Raising a lower bound with T1 and T2 operators, a few at a time: two N–H σ bonds and one lone pair of the molecule C=C=NON with its N5–H8 and N5–H9 bonds stretched to 1.65 Å

The molecule C₂H₄N₂O (SMILES C=C=NON, with its heavy atoms numbered from the left), with its N5–H8 and N5–H9 bonds stretched from 1.02 to 1.65 Å. We keep 6 electrons in 5 atom-centred combinations of RHF/6-31G* orbitals, and freeze the other 32. They are 1 = sp(N5→H8), 2 = s(H8), 3 = sp(N5→H9), 4 = s(H9), 5 = sp(N5).

Let a_p and b_p remove an up and a down electron from orbital p, and E_pq = a_p†a_q + b_p†b_q. Then H = Σ h_pq E_pq + ½ Σ (pq|rs) (E_pq E_rs − δ_qr E_ps) is defined by these rounded integrals, with h_pq = h_qp and (pq|rs) = (qp|rs) = (rs|pq). Any others are set to zero. That can drop small repulsion integrals, apart from their mean field, which we add to h. With that and the rounding, this H is only a model of the active space. Energies are in millihartree.
h11 = −3114, h22 = −1923, h33 = −3114, h44 = −1923, h55 = −3286, h12 = −112, h13 = −72, h14 = −27, h15 = −172, h23 = −27, h24 = −15, h25 = −91, h34 = −112, h35 = −172, h45 = −91
(11|11) = 780, (11|22) = 359, (11|33) = 656, (11|44) = 292, (11|55) = 631, (22|22) = 674, (22|33) = 292, (22|44) = 192, (22|55) = 289, (33|33) = 780, (33|44) = 359, (33|55) = 631, (44|44) = 674, (44|55) = 289, (55|55) = 794
(12|12) = 9, (13|13) = 55, (14|14) = 2, (15|15) = 77, (23|23) = 2, (25|25) = 2, (34|34) = 9, (35|35) = 77, (45|45) = 2
(11|12) = −11, (11|13) = 18, (11|14) = 8, (11|15) = 59, (11|23) = 4, (11|25) = 5, (11|34) = −19, (11|45) = 7, (22|12) = 2, (22|13) = 9, (22|14) = 6, (22|15) = 41, (22|23) = −6, (22|25) = −10, (22|34) = −2, (22|35) = −11, (22|45) = 3, (33|12) = −19, (33|13) = 18, (33|14) = 4, (33|23) = 8, (33|25) = 7, (33|34) = −11, (33|35) = 59, (33|45) = 5, (44|12) = −2, (44|13) = 9, (44|14) = −6, (44|15) = −11, (44|23) = 6, (44|25) = 3, (44|34) = 2, (44|35) = 41, (44|45) = −10, (55|12) = −21, (55|13) = −37, (55|14) = 5, (55|15) = −13, (55|23) = 5, (55|25) = 11, (55|34) = −21, (55|35) = −13, (55|45) = 11
(12|13) = 3, (12|15) = 7, (12|34) = 2, (12|35) = −3, (13|14) = −2, (13|15) = 12, (13|23) = −2, (13|25) = −3, (13|34) = 3, (13|35) = 12, (13|45) = −3, (14|15) = 3, (14|35) = −4, (15|23) = −4, (15|25) = −7, (15|34) = −3, (15|35) = −26, (23|35) = 3, (34|35) = 7, (35|45) = −7

E₀ is the lowest energy of this finite-basis H for 6 electrons with total spin 0. ⟨H⟩ is linear in the moments γ_pq = ⟨E_pq⟩ and Γ(pq|rs) = ⟨E_pq E_rs⟩ − δ_qr γ_ps, the spin-free one- and two-electron reduced density matrices (RDMs). As H is real, we can take the state to be real, with γ_pq = γ_qp and Γ(pq|rs) = Γ(rs|pq) = Γ(qp|sr). Minimizing ⟨H⟩ over all values of the moments that meet a chosen set of necessary conditions is a semidefinite program, and gives a lower bound (the variational 2-RDM method, or bootstrap).

Our operators are the excitations E_pq, the triplet excitations M_pq = √6 b_p†a_q, the singlet pairs S_pq = b_q a_p + b_p a_q, the triplet pairs T_pq = √6 a_q a_p, the hole pairs S† and T†, and c_p = √2 a_p and c†. The square roots only clear fractions. Averaging a state over all directions of its spin leaves γ and Γ unchanged, so we always do so, for trial states too. Then γ and Γ determine the averages of our operators' products, through ⟨a_p†a_q⟩ = γ_pq/2, ⟨a_p†b_r†b_s a_q⟩ = [2Γ(pq|rs) + Γ(ps|rq)]/6 and ⟨a_p†a_r†a_s a_q⟩ = [Γ(pq|rs) − Γ(ps|rq)]/6, and the same with a and b exchanged.

The N-representability conditions that we impose are:
- Sum rules, two for the number of electrons and one for the total spin: Σ γ_pp = 6, Σ_r Γ(pq|rr) = 5γ_pq and Σ_r Γ(pr|rq) = −γ_pq.
- The square O†O has ⟨O†O⟩ ≥ 0 for every real combination O of the operators in a chosen basis, so that their moment matrix ⟨A†B⟩ is positive semidefinite. It has a block for each type of operator, and the constant 1 counts as type E. Complete blocks give the P (S, T), Q (S†, T†) and G (E, M) conditions.

For a cubic operator O, the three-body terms cancel in the anticommutator {O†, O} = O†O + OO†, which we take as its square. So ⟨{O†, O}⟩ ≥ 0 is one more condition on the same moments (Erdahl). Cubic operators in the basis get blocks of their own, with entries ⟨{A†, B}⟩. The blocks Ec and Ma hold the products E_pq c_r (spin 1/2) and M_pq a_r (spin 3/2), and if complete they give the T2 condition. Sc and Ta hold S_pq c_r (spin 1/2) and T_pq a_r (spin 3/2), and give T1. Not all are independent, as S_pq c_r + S_qr c_p + S_rp c_q = 0. As in the T2′ condition, block Ec can also take linear operators L′ and L″, through ⟨(O + L′)†(O + L′) + (O + L″)(O + L″)†⟩ ≥ 0. We still write this as ⟨{O†, O}⟩, counting L′ and L″ among O's terms and marking them, as in c1′ and c1″.

This H is small enough to diagonalize, so we do that first. To make a trial state, we take the main kets of the exact lowest state, and optimize and round their amplitudes. This trial state, which we don't normalize, gives an upper bound. In its kets, pq creates the singlet pair a_p†b_q† + a_q†b_p†, and pp creates a_p†b_p†.
ψ = 500|12 34 55⟩ + 343|11 34 55⟩ + 343|12 33 55⟩ + 225|12 44 55⟩ + 225|22 34 55⟩ + 206|11 33 55⟩ + 205|11 44 55⟩ + 205|22 33 55⟩ + 79|22 44 55⟩ − 61|11 24 55⟩ − 61|24 33 55⟩ − 52|11 25 34⟩ − 52|12 33 45⟩ + 38|13 24 55⟩ − 30|11 23 55⟩ − 30|11 25 33⟩ − 30|11 33 45⟩ − 30|14 33 55⟩ + 27|14 22 55⟩ + 27|23 44 55⟩ − 25|11 22 34⟩ − 25|12 33 44⟩ − 21|11 22 33⟩ − 21|11 33 44⟩ + 17|11 24 33⟩ − 17|11 24 35⟩ − 17|11 25 44⟩ − 17|15 24 33⟩ − 17|22 33 45⟩ + 16|13 22 55⟩ + 16|13 44 55⟩ − 11|12 35 44⟩ − 11|15 22 34⟩ − 9|11 22 44⟩ − 9|11 22 55⟩ − 9|15 22 44⟩ − 9|22 33 44⟩ − 9|22 35 44⟩ − 9|33 44 55⟩ − 8|11 35 44⟩ − 8|15 22 33⟩ + 6|11 22 45⟩ + 6|25 33 44⟩ + 5|14 22 35⟩ + 5|15 23 44⟩
Its energy is U ≈ −10633.632, and its correlation energy, counted from the determinant of its most occupied natural orbitals, is 105. The orbitals hold 1.10, 0.91, 1.10, 0.91 and 1.98 electrons. By the gap we mean U minus the lower bound, and by a gain or loss a rise or fall of the lower bound. We also use E₀ to judge our progress and decide when to stop.

We start with every linear and quadratic operator in the basis. The bound is then −10637.65.

At each step we look for single operators or small groups that would rule out the current minimizer, and shortlist them, mainly by cheap estimates that use ψ. We try each candidate by solving again, and keep the one that raises the bound most per operator. Those that we show or work through are picked afterwards: the winner, and a sample that favours large gains and violations. Choices are made before rounding, and ties or very near ties are broken arbitrarily. Gains, losses and computed bounds follow from the rounded gaps, so a very small gain or loss shows as zero. Moments, matrix entries, weights and other diagnostics are each rounded from unrounded values, so they can disagree in the last digits, or show as zero when small. Numbers are computed in floating point unless they are called proved. Proved bounds are rounded outwards, and the windows between them come from the printed numbers, as do percentages. By the minimizer we mean the optimal moments, taken near their analytic centre if they aren't unique.

The dual solution is a certificate: it writes ⟨H⟩ as the bound plus nonnegative terms, such as weighted squares. A term's slack is its value in ψ, so the slacks add up to the gap and show where the bound, or ψ, falls short. In a tight certificate, an operator's square can therefore have a large weight only if the operator nearly annihilates ψ. A certificate's split into squares isn't unique, so squares that we quote in different places can come from different splits.

Step 1. The gap is 4.02. We try 22 candidates, and show 7.
Slack in each block or other part of the certificate, leaving out any that rounds to zero: E 2.13, M 0.71, S 0.08, S† 0.70, T† 0.40.
Terms with most slack, taking at most one from each block: the square of E22 − E44 + 0.33 E12 − 0.33 E34 + … with weight 114 has 0.8; the square of M12 − M34 − 0.66 M11 + 0.66 M33 + … with weight 11 has 0.38; the square of S55† + 0.44 S15† + 0.44 S35† − 0.32 S24† + … with weight 40 has 0.30.
The off-diagonal moments that lower the minimizer's energy most, relative to ψ, are Γ(13|31) = −0.683 (−0.649 in ψ; coefficient 55 in ⟨H⟩, counting every term with this moment), Γ(15|15) = −0.025 (−0.020 in ψ; coefficient 77 in ⟨H⟩), Γ(35|35) = −0.025 (−0.020 in ψ; coefficient 77 in ⟨H⟩) and γ15 = 0.0549 (0.0539 in ψ; coefficient −344 in ⟨H⟩).
Gains from some candidates: E31c2, E32c1 and E42c2 → 0.03; M11a2 and M22a3 → 0.00; M11a2, M31a4 and M32a3 → 0.48; M11a2, M32a3 and M43a4 → 0.33; M11a4, M12a3 and M33a4 → 0.48; M11a4, M21a2 and M33a4 → 0.33; S11c4, S13c2 and S23c1 → 0.14.
A larger group can help where its members can't. So when progress is slow, we may also add many of a block's operators at once, and repeatedly drop those that the certificate needs least. Of the groups along the way that are small enough for one step (never over 14) and keep over 15% of the gain that the pruning starts with, we take the one that gains most per operator. Blocks that are hardly violated or lack fewer than four operators are left out. A dash means that the operators added gain too little to be worth pruning, or that pruning left no such group. In block Ec the pruning starts from only 64 of the missing operators.
block | lowest eigenvalue if complete | missing operators | gain from all | group left by pruning | its gain | per operator
Ec | −0.086 | 135 | 3.79 | E12c4, E14c2, E31c4, E32c4, E34c1, E34c2, E34c4, E41c3, E41c4, E42c4, E43c1, c2′ | 0.44 | 0.037
Ma | −0.080 | 50 | 3.02 | M12a3, M12a4, M13a4, M13a5, M14a5, M21a4, M31a4, M33a4, M34a5, M41a3, M42a3, M53a4 | 0.48 | 0.040
Sc | −0.087 | 50 | 2.74 | S11c3, S22c1, S22c3, S23c1, S24c1, S35c1, S44c2, S55c2 | 0.49 | 0.061
We keep M11a2, M31a4 and M32a3.

If a square averages to −v at the minimizer, forcing it up to zero should raise the bound by about kv²/2, where k is its stiffness. A new operator often gains more than that, since it allows other squares too. One extra solve gives the stiffness of every square: 1/k = gᵀ(∇²Φ)⁻¹g, where g is the gradient of that average with respect to the independent moments, and Φ = −μ Σ log det is the interior-point solver's barrier, summed over the blocks and scalar inequalities, at the central path's point with μ = gap/200.

Step 2. The gap is 3.54. We try 48 candidates, and show 8.
(a) The minimizer has Γ(13|42) = −0.403 (−0.387 in ψ; coefficient 0 in ⟨H⟩). For A = M11a2, B = M31a4, C = M32a3 and D = M22a3,
⟨{A†, A}⟩ = 3γ11 − 3Γ(11|11) − Γ(11|22) − 2Γ(12|21) = 0.0182
⟨{A†, B}⟩ = −Γ(12|43) − 2Γ(13|42) = −0.046, ⟨{B†, B}⟩ = 3γ33 − 2Γ(11|33) + Γ(11|44) − Γ(13|31) − Γ(14|41) − 2Γ(33|44) − Γ(34|43) = 0.91
⟨{A†, C}⟩ = Γ(11|33) + 2Γ(13|31) = −0.130, ⟨{B†, C}⟩ = Γ(12|43) − Γ(13|42) = 1.253, ⟨{C†, C}⟩ = 3γ33 − Γ(22|33) − 2Γ(23|32) − 3Γ(33|33) = 2.00
⟨{A†, D}⟩ = Γ(11|23) + 2Γ(12|31) = 0.148, ⟨{B†, D}⟩ = 0, ⟨{C†, D}⟩ = 3γ23 − 3Γ(22|23) − 3Γ(23|33) = −0.09, ⟨{D†, D}⟩ = 3γ22 − 3Γ(22|22) − Γ(22|33) − 2Γ(23|32) = 2.05
So O = A − 0.2B + 0.2C − 0.06D has ⟨{O†, O}⟩ = −0.0075, against 0.0065 in ψ.
Adding M22a3 would give the enlarged matrix the lowest eigenvalue −0.0071, whose eigenvector's square has stiffness 11000, which suggests a gain of 0.28. It gains 0.22.
(b) The minimizer has Γ(12|31) = 0.107 (0.091 in ψ; coefficient 6 in ⟨H⟩) and Γ(11|22) = 0.749 (0.746 in ψ). For A = M11a2, B = M11a3 and C = M32a3,
⟨{A†, A}⟩ = 3γ11 − 3Γ(11|11) − Γ(11|22) − 2Γ(12|21) = 0.0182
⟨{A†, B}⟩ = −Γ(11|23) − 2Γ(12|31) = −0.1477, ⟨{B†, B}⟩ = 3γ11 − 3Γ(11|11) − Γ(11|33) − 2Γ(13|31) = 2.28
⟨{A†, C}⟩ = Γ(11|33) + 2Γ(13|31) = −0.1297, ⟨{B†, C}⟩ = −Γ(11|23) − 2Γ(12|31) = −0.15, ⟨{C†, C}⟩ = 3γ33 − Γ(22|33) − 2Γ(23|32) − 3Γ(33|33) = 2.00
So O = A + 0.07B + 0.07C has ⟨{O†, O}⟩ = −0.0011, against 0.0078 in ψ.
Adding M11a3 would give eigenvalue −0.0071 and stiffness 11000, so we expect 0.28. It gains 0.22.
Gains from other candidates: M22a5 → 0.03; M23a4, M41a3 and M41a4 → 0.22; M41a3 → 0.10; M41a3 and M41a4 → 0.20; M51a5 → 0.01; M52a3 → 0.01.
We keep M22a3, which takes two electrons from s(H8) and sp(N5→H9) and puts one into s(H8). The new certificate has M22a3 in the square of M11a2 − 0.2 M31a4 + 0.19 M32a3 − 0.05 M22a3, with weight 38.

Step 3. The gap is 3.32. We try 63 candidates, and show 9.
The minimizer has Γ(22|44) = 0.783 (0.790 in ψ) and Γ(24|43) = −0.119 (−0.104 in ψ; coefficient 0 in ⟨H⟩). For A = S24c3, B = S23c4, C = S22c4 and D = S44c1,
⟨{A†, A}⟩ = 4 − 2γ22 − 2γ33 − 2γ44 + Γ(22|33) + 2Γ(22|44) + 2Γ(24|42) + Γ(33|44) = 0.6257
⟨{A†, B}⟩ = −2 + γ22 + γ33 + γ44 − Γ(22|33) − Γ(22|44) − Γ(23|32) − Γ(24|42) + Γ(34|43) = 0.6791, ⟨{B†, B}⟩ = 4 − 2γ22 − 2γ33 − 2γ44 + 2Γ(22|33) + Γ(22|44) + 2Γ(23|32) + Γ(33|44) = 0.884
⟨{A†, C}⟩ = 2γ23 − 2Γ(22|23) + 2Γ(24|43) = −0.263, ⟨{B†, C}⟩ = −4γ23 + 4Γ(22|23) + 2Γ(23|44) = 0.064, ⟨{C†, C}⟩ = 8 − 8γ22 − 4γ44 + 4Γ(22|22) + 4Γ(22|44) = 0.945
⟨{A†, D}⟩ = 2Γ(13|42) = −0.798, ⟨{B†, D}⟩ = −2Γ(12|43) − 2Γ(13|42) = −0.896, ⟨{C†, D}⟩ = −4Γ(12|42) = 0.105, ⟨{D†, D}⟩ = 8 − 4γ11 − 8γ44 + 4Γ(11|44) + 4Γ(44|44) = 1.18
So O = A − 0.6B + 0.3C + 0.2D has ⟨{O†, O}⟩ = −0.011, against 0.019 in ψ.
Adding S22c4, S23c4, S24c3 and S44c1 would give eigenvalue −0.0078 and stiffness 850, so we expect 0.03. They gain 0.03.
Other candidates:
add | lowest eigenvector of the enlarged matrix | eigenvalue −v | eigenvector's square in ψ | k | kv²/2 | gain
M12a4, M13a4 | 0.8 M11a2 − 0.6 M13a4 + 0.2 M32a3 − 0.1 M31a4 + … | −0.0034 | 0.0072 | 1700 | 0.01 | 0.01
M12a4, M13a4, M32a4, M41a3, M42a3 | 0.6 M13a4 − 0.4 M31a4 + 0.4 M42a3 − 0.4 M41a3 + … | −0.023 | 0.0081 | 860 | 0.23 | 0.32
M13a4, M32a4, M42a3 | 0.8 M11a2 − 0.4 M13a4 − 0.2 M32a4 − 0.2 M31a4 + … | −0.0047 | 0.0090 | 1200 | 0.01 | 0.04
M21a5 | M11a2 − 0.2 M31a4 + 0.2 M32a3 + 0.04 M21a5 + … | −0.0017 | 0.0033 | 33000 | 0.05 | 0.06
M22a5 | M11a2 − 0.2 M31a4 + 0.2 M32a3 + 0.03 M22a5 + … | −0.0017 | 0.0034 | 34000 | 0.05 | 0.06
M41a2 | 0.9 M11a2 − 0.4 M41a2 + 0.2 M32a3 − 0.2 M31a4 + … | −0.0044 | 0.0052 | 2500 | 0.02 | 0.06
M52a3 | M11a2 − 0.2 M31a4 + 0.2 M32a3 − 0.03 M52a3 + … | −0.0011 | 0.0047 | 52000 | 0.03 | 0.04
S22c3, S22c4, S23c4, S24c3, S44c1 | 0.8 S24c3 − 0.5 S23c4 + 0.3 S22c4 + 0.2 S44c1 + … | −0.013 | 0.010 | 850 | 0.07 | 0.08
We keep M12a4, M13a4, M32a4, M41a3 and M42a3.

Step 4. The gap is 3.00. We try 59 candidates, and show 6.
Slack by part: E 1.40, M 0.27, S 0.16, S† 0.48, T† 0.25, Ma 0.44.
Terms with most slack: the square of E22 + 0.44 E12 − 0.26 E21 − 0.7 + … with weight 217 has 0.6; the square of M11a2 − 0.81 M31a4 − 0.47 M41a3 + 0.39 M32a3 + … with weight 15 has 0.29.
Off the diagonal, the energy is lowered most by γ35 = 0.0565 (0.0539 in ψ; coefficient −344 in ⟨H⟩), γ25 = −0.020 (−0.024 in ψ; coefficient −182 in ⟨H⟩) and Γ(13|55) = 0.217 (0.207 in ψ; coefficient −74 in ⟨H⟩).
Gains from some candidates: M12a3, M21a3 and M22a4 → 0.06; M13a5 → 0.01; M21a5 → 0.07; M22a5 → 0.06; M23a4 → 0.01; M31a2 → 0.02.
We again add many operators at once and prune them. In block Ec the pruning starts from only 64 of the missing operators.
block | lowest eigenvalue if complete | missing operators | gain from all | group left by pruning | its gain | per operator
Ec | −0.027 | 135 | 2.77 | – | – | –
Ma | −0.025 | 41 | 2.00 | M12a5, M21a4, M21a5, M31a2, M41a2, M41a5, M42a5, M52a3, M52a4 | 0.49 | 0.054
Sc | −0.030 | 50 | 1.72 | – | – | –
We keep M21a5, which takes two electrons from sp(N5→H8) and sp(N5) and puts one into s(H8).

Step 5. The gap is 2.932. We try 50 candidates, and show 10.
add | eigenvector | −v | in ψ | k | kv²/2 | gain
M11a5 | 0.6 M31a4 + 0.4 M41a3 − 0.4 M11a2 − 0.08 M11a5 + … | −0.00070 | 0.010 | 25000 | 0.006 | 0.015
M12a5 | 0.6 M11a2 − 0.6 M31a4 − 0.3 M41a3 + 0.2 M12a5 + … | −0.0023 | 0.0079 | 12000 | 0.032 | 0.053
M21a2, M21a3 | 0.6 M21a2 − 0.6 M31a4 − 0.4 M41a3 + 0.2 M21a3 + … | −0.0087 | 0.0058 | 1400 | 0.053 | 0.091
M21a2, M21a3, M41a4 | 0.7 M21a2 − 0.5 M31a4 − 0.4 M41a3 + 0.2 M42a3 + … | −0.010 | 0.0060 | 1200 | 0.060 | 0.119
M23a4 | 0.6 M13a4 − 0.6 M11a2 + 0.2 M42a3 + 0.2 M23a4 + … | −0.00037 | 0.0036 | 8700 | 0.001 | 0.003
M31a2 | 0.6 M31a2 + 0.5 M11a2 + 0.4 M31a4 − 0.3 M42a3 + … | −0.0038 | 0.0043 | 1300 | 0.009 | 0.019
M32a5 | 0.9 M11a2 − 0.2 M13a4 − 0.2 M42a3 − 0.04 M32a5 + … | −0.0015 | 0.0024 | 33000 | 0.037 | 0.051
M42a4 | 0.8 M11a2 − 0.4 M31a4 − 0.2 M41a3 − 0.2 M42a4 + … | −0.0014 | 0.0039 | 36000 | 0.035 | 0.048
M51a2 | 0.9 M11a2 − 0.3 M51a2 − 0.2 M31a4 + 0.2 M32a3 + … | −0.0028 | 0.0028 | 6500 | 0.025 | 0.065
M53a4 | 0.5 M11a2 + 0.4 M31a4 + 0.4 M41a3 + 0.1 M53a4 + … | −0.00075 | 0.0053 | 21000 | 0.006 | 0.016
We keep M51a2, which takes two electrons from sp(N5→H8) and s(H8) and puts one into sp(N5). The new certificate has M51a2 in the square of M11a2 − 0.24 M31a4 + 0.19 M32a3 − 0.17 M51a2 + …, with weight 41, and its cross terms with M51a2 supply 41 of the coefficient 118 of Γ(11|15) in ⟨H⟩.

Step 6. The gap is 2.867. We try 53 candidates, and show 6.
add | eigenvector | −v | in ψ | k | kv²/2 | gain
M21a2, M21a3 | 0.6 M21a2 − 0.6 M31a4 − 0.4 M41a3 + 0.2 M21a3 + … | −0.0081 | 0.0057 | 1400 | 0.046 | 0.083
M21a2, M21a3, M41a4 | 0.7 M21a2 − 0.5 M31a4 − 0.4 M41a3 + 0.2 M42a3 + … | −0.0092 | 0.0059 | 1200 | 0.051 | 0.110
M21a4 | 0.9 M11a2 − 0.3 M31a4 + 0.3 M21a4 + 0.2 M32a3 + … | −0.0040 | 0.0050 | 2000 | 0.016 | 0.044
M21a4, M22a4 | 0.7 M11a2 + 0.5 M21a4 + 0.4 M12a4 − 0.2 M22a3 + … | −0.0082 | 0.0068 | 890 | 0.030 | 0.074
M52a4 | 0.6 M31a4 + 0.4 M41a3 + 0.4 M51a2 + 0.07 M52a4 + … | −0.0033 | 0.0054 | 5900 | 0.032 | 0.056
M53a4 | 0.6 M31a4 + 0.4 M41a3 − 0.4 M42a3 + 0.2 M53a4 + … | −0.0015 | 0.0069 | 9200 | 0.010 | 0.023
We keep M52a4, which takes two electrons from s(H8) and s(H9) and puts one into sp(N5).

Step 7. The gap is 2.811. We try 52 candidates, and show 6.
add | eigenvector | −v | in ψ | k | kv²/2 | gain
M21a4 | 0.8 M11a2 − 0.4 M31a4 + 0.3 M21a4 − 0.2 M51a2 + … | −0.0050 | 0.0061 | 1600 | 0.020 | 0.056
M21a4, M22a4 | 0.6 M21a4 + 0.5 M11a2 + 0.4 M12a4 − 0.2 M31a4 + … | −0.011 | 0.0070 | 650 | 0.039 | 0.070
M31a2 | 0.6 M31a2 + 0.5 M11a2 + 0.4 M31a4 − 0.4 M42a3 + … | −0.0036 | 0.0044 | 1300 | 0.008 | 0.016
M33a4 | 0.5 M31a4 + 0.5 M33a4 − 0.4 M11a2 + 0.4 M41a3 + … | −0.0017 | 0.0073 | 2700 | 0.004 | 0.008
M52a3 | 0.6 M31a4 + 0.4 M41a3 − 0.4 M42a3 + 0.09 M52a3 + … | −0.0024 | 0.0051 | 19000 | 0.055 | 0.070
M52a5 | 0.6 M11a2 − 0.4 M31a4 + 0.4 M52a5 − 0.3 M51a2 + … | −0.0025 | 0.0030 | 13000 | 0.041 | 0.070
We keep M52a3, which takes two electrons from s(H8) and sp(N5→H9) and puts one into sp(N5).

Step 8. The gap is 2.741. We try 48 candidates, and show 6.
add | eigenvector | −v | in ψ | k | kv²/2 | gain
M11a3 | 0.6 M31a4 + 0.4 M41a3 − 0.4 M42a3 + 0.3 M11a3 + … | −0.0026 | 0.0047 | 2400 | 0.008 | 0.016
M11a4, M21a4 | 0.5 M21a4 + 0.5 M11a2 + 0.4 M12a4 − 0.4 M31a4 + … | −0.012 | 0.0071 | 590 | 0.042 | 0.074
M21a4 | 0.7 M11a2 − 0.4 M31a4 + 0.3 M21a4 + 0.2 M32a3 + … | −0.0060 | 0.0069 | 1400 | 0.025 | 0.069
M21a4, M22a4, M23a4 | 0.6 M21a4 + 0.4 M12a4 + 0.4 M11a2 − 0.3 M31a4 + … | −0.015 | 0.0049 | 600 | 0.068 | 0.094
M21a4, M22a4, M24a5 | 0.6 M21a4 + 0.4 M12a4 + 0.3 M11a2 − 0.3 M31a4 + … | −0.018 | 0.0042 | 570 | 0.092 | 0.188
M31a2 | 0.6 M11a2 + 0.6 M31a2 − 0.3 M42a3 + 0.2 M41a3 + … | −0.0036 | 0.0032 | 1300 | 0.008 | 0.016
We keep M21a4, which takes two electrons from sp(N5→H8) and s(H9) and puts one into s(H8).

Step 9. The gap is 2.672. We try 48 candidates, and show 10.
add | eigenvector | −v | in ψ | k | kv²/2 | gain
M12a3, M21a3, M22a4 | 0.6 M12a3 + 0.5 M21a3 − 0.4 M21a4 − 0.3 M12a4 + … | −0.010 | 0.0053 | 2100 | 0.11 | 0.183
M21a2 | 0.6 M31a4 + 0.5 M41a3 + 0.4 M11a2 − 0.3 M21a2 + … | −0.0028 | 0.0055 | 2900 | 0.011 | 0.031
M21a2, M21a3 | 0.6 M21a2 − 0.5 M31a4 − 0.4 M41a3 − 0.3 M11a2 + … | −0.0072 | 0.0039 | 1600 | 0.041 | 0.065
M22a4 | 0.7 M21a4 + 0.5 M12a4 + 0.3 M11a2 − 0.1 M22a4 + … | −0.0031 | 0.0084 | 1800 | 0.009 | 0.013
M22a5 | 0.6 M31a4 + 0.5 M41a3 − 0.4 M42a3 + 0.1 M22a5 + … | −0.0010 | 0.0053 | 19000 | 0.010 | 0.023
M24a5 | 0.6 M31a4 + 0.4 M41a3 − 0.4 M11a2 − 0.02 M24a5 + … | −0.00050 | 0.0044 | 51000 | 0.006 | 0.017
M32a5 | 0.9 M11a2 + 0.3 M41a3 − 0.3 M42a3 − 0.03 M32a5 + … | −0.0010 | 0.0019 | 40000 | 0.020 | 0.035
M33a4 | 0.8 M33a4 + 0.3 M21a4 + 0.3 M12a4 + 0.2 M31a4 + … | −0.0040 | 0.0077 | 1100 | 0.009 | 0.012
M42a4 | 0.9 M11a2 − 0.2 M42a4 − 0.2 M51a2 − 0.2 M31a4 + … | −0.00090 | 0.0010 | 40000 | 0.016 | 0.028
M52a5 | 0.8 M11a2 + 0.4 M52a5 − 0.3 M51a2 + 0.2 M32a3 + … | −0.0015 | 0.0018 | 9900 | 0.011 | 0.028
We keep M12a3, M21a3 and M22a4. The new certificate has M22a4 in the square of M21a4 − 0.93 M12a3 − 0.75 M21a3 − 0.37 M22a4 + …, with weight 11.

Step 10. The gap is 2.489. We try 39 candidates, and show 7.
add | eigenvector | −v | in ψ | k | kv²/2 | gain
M31a2 | 0.5 M31a2 + 0.5 M12a3 − 0.4 M21a4 + 0.4 M21a3 + … | −0.0048 | 0.0052 | 1500 | 0.017 | 0.032
M32a5 | 0.7 M11a2 − 0.4 M21a4 − 0.3 M42a3 − 0.04 M32a5 + … | −0.0017 | 0.0038 | 21000 | 0.030 | 0.054
M33a4 | 0.8 M33a4 + 0.3 M21a4 + 0.3 M12a4 + 0.3 M31a4 + … | −0.0046 | 0.0043 | 1600 | 0.017 | 0.039
M41a2 | 0.5 M41a2 + 0.5 M21a4 − 0.5 M12a3 − 0.4 M21a3 + … | −0.0049 | 0.0059 | 2000 | 0.024 | 0.055
M42a4 | 0.9 M11a2 − 0.3 M51a2 − 0.3 M42a4 − 0.1 M31a4 + … | −0.0013 | 0.0011 | 39000 | 0.033 | 0.051
M42a5 | 0.4 M21a4 − 0.4 M11a2 + 0.3 M42a3 − 0.04 M42a5 + … | −0.0017 | 0.0038 | 22000 | 0.032 | 0.050
M51a4 | 0.5 M21a4 + 0.5 M12a4 − 0.4 M12a3 − 0.1 M51a4 + … | −0.0033 | 0.0046 | 14000 | 0.076 | 0.100
We keep M51a4, which takes two electrons from sp(N5→H8) and s(H9) and puts one into sp(N5).

Step 11. The gap is 2.389. We try 38 candidates, and show 6.
add | eigenvector | −v | in ψ | k | kv²/2 | gain
M11a3 | 0.6 M11a2 + 0.4 M12a3 − 0.4 M21a4 + 0.2 M11a3 + … | −0.00048 | 0.0035 | 18000 | 0.002 | 0.010
M23a5 | 0.6 M21a4 + 0.5 M12a4 − 0.3 M51a2 + 0.04 M23a5 + … | −0.0019 | 0.0050 | 6100 | 0.011 | 0.034
M24a5 | 0.6 M21a4 + 0.5 M12a4 − 0.4 M13a4 + 0.06 M24a5 + … | −0.0050 | 0.0038 | 4000 | 0.050 | 0.090
M24a5, M53a4 | 0.5 M21a4 + 0.5 M12a4 − 0.4 M13a4 + 0.4 M53a4 + … | −0.0087 | 0.0041 | 2100 | 0.079 | 0.141
M41a2 | 0.5 M41a2 − 0.5 M12a3 + 0.5 M21a4 − 0.4 M21a3 + … | −0.0046 | 0.0043 | 2100 | 0.022 | 0.051
M43a5 | 0.5 M11a2 + 0.4 M31a4 + 0.4 M41a3 + 0.018 M43a5 + … | −0.00029 | 0.0039 | 31000 | 0.001 | 0.008
We keep M24a5, which takes two electrons from s(H9) and sp(N5) and puts one into s(H8).

In tables, O combines the new operators, and perhaps some already in the basis, so that its square has a negative average at the minimizer.

Steps 12 to 16, showing only what we keep:
step | gap | add | O | ⟨{O†, O}⟩ | in ψ | gain
12 | 2.299 | M13a5 | (no short one found with round coefficients and a sizeable violation) | – | – | 0.055
13 | 2.244 | M11a4, M23a4, M33a4, M43a5, M53a4 | (no short one found with round coefficients and a sizeable violation) | – | – | 0.263
14 | 1.981 | M33a5 | (no short one found with round coefficients and a sizeable violation) | – | – | 0.068
15 | 1.913 | M41a4, M42a4, M42a5 | (no short one found with round coefficients and a sizeable violation) | – | – | 0.164
16 | 1.749 | M32a5 | (no short one found with round coefficients and a sizeable violation) | – | – | 0.080

Step 17. The gap is 1.669. We try 24 candidates, and show 4.
Terms with most slack: the square of E44 + 0.58 E22 + 0.45 E34 − 1.03 + … with weight 123 has 0.31; the square of S55† − 0.89 S13† − 0.88 S24† − 0.77 S23† + … with weight 11 has 0.18; the square of M11a2 + 0.86 M23a4 + 0.72 M11a4 + 0.65 M22a4 + … with weight 20 has 0.14.
Gains from some candidates: M11a3 → 0.057; M23a5 → 0.063; M41a2 → 0.041; M41a5 → 0.042.
We again add many operators at once and prune them. In block Ec the pruning starts from only 64 of the missing operators.
block | lowest eigenvalue if complete | missing operators | gain from all | group left by pruning | its gain | per operator
Ec | −0.012 | 135 | 1.442 | – | – | –
Ma | −0.0086 | 20 | 0.674 | M12a5, M14a5, M34a5 | 0.197 | 0.066
Sc | −0.013 | 50 | 0.671 | S11c2, S11c4, S15c2, S22c1, S22c3, S22c4, S22c5, S33c2, S33c4, S44c1, S44c3, S44c5, S55c1, S55c4 | 0.107 | 0.0076
We keep M12a5, M14a5 and M34a5.

Steps 18 to 21, showing only what we keep:
step | gap | add | O | ⟨{O†, O}⟩ | in ψ | gain
18 | 1.472 | M23a5 | M23a4 + 0.2 M24a5 − 0.14 M23a5 − 0.06 M22a4 − 0.06 M42a3 + 0.055 M41a4 | −0.00071 | 0.0024 | 0.077
19 | 1.395 | M22a5 | (no short one found with round coefficients and a sizeable violation) | – | – | 0.061
20 | 1.334 | M11a3 | (no short one found with round coefficients and a sizeable violation) | – | – | 0.056
21 | 1.278 | M31a2, M41a2, M41a5 | (no short one found with round coefficients and a sizeable violation) | – | – | 0.118

Step 22. The gap is 1.160. We try 12 candidates, and show 6.
Slack by part: E 0.37, M 0.07, S 0.13, S† 0.22, Ma 0.37.
Terms with most slack: the square of E44 + 0.88 E22 + 0.41 E34 − 1.55 + … with weight 115 has 0.28; the square of S35† + 0.7 S15† + 0.65 S13† + 0.5 S45† + … with weight 28 has 0.11; the square of M33a4 − 0.63 M11a2 + 0.55 M42a4 + 0.55 M31a4 + … with weight 24 has 0.10.
Gains from some candidates: M11a5 → 0.031; M21a2, M43a4 and M51a3 → 0.095; M43a4 → 0.025; M44a5 → 0.031; M51a3 → 0.024; M51a5 → 0.020.
We again add many operators at once and prune them. In block Ec the pruning starts from only 64 of the missing operators.
block | lowest eigenvalue if complete | missing operators | gain from all | group left by pruning | its gain | per operator
Ec | −0.0081 | 135 | 0.935 | – | – | –
Ma | −0.0028 | 11 | 0.165 | M21a2, M44a5, M51a3, M53a5 | 0.138 | 0.035
Sc | −0.0080 | 50 | 0.413 | S11c2, S11c3, S22c1, S22c5, S23c1, S33c1, S33c4, S34c1, S44c3, S44c5, S55c2, S55c4 | 0.109 | 0.0091
We keep M21a2, M44a5, M51a3 and M53a5.

At steps 13, 19 and 21 we also tried adding many operators at once and pruning them, but got no better small group. With 43 operators added, the bound is −10634.654 and the gap is 1.022. We stop here, after trying two more steps and undoing them, because they gain little per operator. The first one's best candidate, M31a5 and M51a5, would gain 0.027, which is only 0.014 per operator. Adding many operators at once and pruning them gives no better small group.

To judge what completing one block would gain, we can add up kv²/2 over the negative eigenvectors that it would have at the last minimizer:
block | lowest eigenvalue | Σ kv²/2 | gain
Ec | −0.0063 | 1.1 | 0.800
Ma | −0.00061 | 0.007 | 0.027
Sc | −0.0064 | 0.53 | 0.315
Ta | 0 | 0 | 0.000
Completing every cubic block would leave a gap of 0.201.

The sum-of-squares certificate for the conditions that we chose, rounded to rational numbers and verified in exact arithmetic, proves E₀ ≥ −10634.654. These are some of its main squares:
weight | operator | slack
69 | M33a4 + 0.62 M22a4 + 0.52 M11a4 − 0.41 M53a4 + … | 0.08
57 | M11a2 − 0.64 M42a4 − 0.49 M32a3 − 0.45 M51a2 + … | 0.07
29 | M41a2 − 0.32 M11a4 − 0.3 M22a4 − 0.26 M34a5 + … | 0.04
27 | M23a4 + 0.29 M32a3 + 0.29 M42a4 + 0.28 M12a3 + … | 0.04
21 | M21a4 + 0.9 M12a4 − 0.37 M12a5 + 0.35 M32a3 + … | 0.04
17 | M42a3 + 0.92 M32a4 − 0.58 M42a4 + 0.55 M34a5 + … | 0.04
To see why M32a3 and M42a4 go together, note that (M32a3)†|12 34 55⟩ = −(M42a4)†|12 34 55⟩ and (M32a3)†|13 24 55⟩ = (M42a4)†|12 34 55⟩. In ψ, |12 34 55⟩ and |13 24 55⟩ have amplitudes 500 and 38, so they cancel in the adjoint of M32a3 + 0.92 M42a4. Its square averages to 0.032 in ψ, against 2.0 for M32a3 alone.
Note that (M11a4)†|12 34 55⟩ = −(M22a4)†|12 34 55⟩ and (M11a4)†|13 24 55⟩ = (M22a4)†|12 34 55⟩. In ψ, |12 34 55⟩ and |13 24 55⟩ have amplitudes 500 and 38, so they cancel in the adjoint of M11a4 + 0.92 M22a4. Its square averages to 0.032 in ψ, against 2.0 for M11a4 alone.

With the trial state, we have proved −10634.654 ≤ E₀ ≤ −10633.632, a window of 1.022, or 1.0% of ψ's correlation energy. Our earlier diagonalization gave E₀ ≈ −10633.677, so the lower bound is off by 0.977 and the upper by 0.045.